Frustrating spins 1 on a 6-site fragment of the face-centred cubic lattice

All 6 sites have spin s = 1. H = Σ J Sᵢ·Sⱼ over 10 bonds:
J = 2 on 2–4, 3–4
J = 1 on 1–2, 1–3, 4–5, 4–6
J = x on 2–3, 2–5, 3–6, 5–6
As x rises from 0, bound the first point x* at which the ground state's total spin changes.

Bounds are rounded outwards (lower ones down, upper ones up), and the intercepts and slopes of the states' lines are rounded up. Percentages come from the printed bounds.

Write H = A + xB. For x ≤ 0, Lieb–Mattis applies to the sublattices {1,4} and {2,3,5,6}, of spins 2×1 = 2 and 4×1 = 4, so S = 2. Let E be the lowest energy with S = 2, and F that of the other 6 sectors. Certified diagonalization (<0.1 s) gives, at x = 0:
S | multiplets | energy ≥ | slope ⟨B⟩ ≤
0 | 15 | −9.001 | −0.999
1 | 36 | −9.593 | 0.825
2 | 40 | −10.382 | 3.742
3 | 29 | −8.773 | 3.672
4 | 15 | −6.072 | 3.861
5 | 5 | −0.001 | 3.886
The one sector left out has energy ≥ 7.999.

Split B into solvable pieces, with S(…) summing spins:
  S(2,6)·S(3,5) ≥ −2×(2 + 1) = −6
So B ≥ −6. By Weyl, F ≥ −9.593 − 6x while E's state at x = 0 gives E ≤ −10.381 + 3.742x, so x* ≥ 0.788/9.742 ≥ 0.0808.

E and F are concave, so they lie above their chords and below their states' lines ⟨A⟩ + x⟨B⟩. The spin holds while one of E's lines is under F's chords, and has changed once one of F's lines is under E's chords. A coarse scan first finds the spin changed at x = 0.5, so start there.
x = 0.5: E ≥ −8.592 with line −10.241 + 3.3x, and F ≥ −9.62 (S = 0) with line −8.872 − 1.495x.
  −10.381 + 3.742x minus F's chord is −0.788 at 0 and 1.11 at 0.5, so x* ≥ 0.5×0.788/1.898 ≥ 0.207.
  S = 1's line from x = 0, −9.592 + 0.825x, minus E's chord is 0.79 at 0 and −0.5875 at 0.5, so x* ≤ 0.5×0.79/1.3775 ≤ 0.287.
x = 0.25: E ≥ −9.461 with line −10.362 + 3.607x, and F ≥ −9.417 (S = 1) with line −9.561 + 0.583x.
  [0, 0.25] is safe: at worst, at 0.25, −9.460 < −9.417.
  −10.362 + 3.607x minus F's chord is −0.04325 at 0.25 and 1.0615 at 0.5, so x* ≥ 0.25 + 0.25×0.04325/1.10475 ≥ 0.2597.
  −9.561 + 0.583x minus E's chord is 0.04575 at 0.25 and −0.6775 at 0.5, so x* ≤ 0.25 + 0.25×0.04575/0.72325 ≤ 0.2659.
x = 0.27: E ≥ −9.3889 with line −10.3584 + 3.5911x, and F ≥ −9.4048 (S = 1) with line −9.5564 + 0.562x.
  −10.3584 + 3.5911x minus F's chord is −0.043625 at 0.25 and 0.015997 at 0.27, so x* ≥ 0.25 + 0.02×0.043625/0.059622 ≥ 0.2646.
  −9.5564 + 0.562x minus E's chord is 0.0451 at 0.25 and −0.01576 at 0.27, so x* ≤ 0.25 + 0.02×0.0451/0.06086 ≤ 0.2649.

So 0.2646 ≤ x* ≤ 0.2649. The width is 0.11% of the lower end, and Weyl's bound reached 31% of that end. To first order in x, S = 1 would cross at (−9.593 + 10.382)/(3.742 − 0.825) ≈ 0.270. Classical spins start to cant near 0.317. Further diagonalization finds a ground state with S = 1 at x = 0.266; S = 0 at x = 0.5 and 1; S = 1 at x = 1.5, 2 and 3; S = 2 at x = 5 and 10.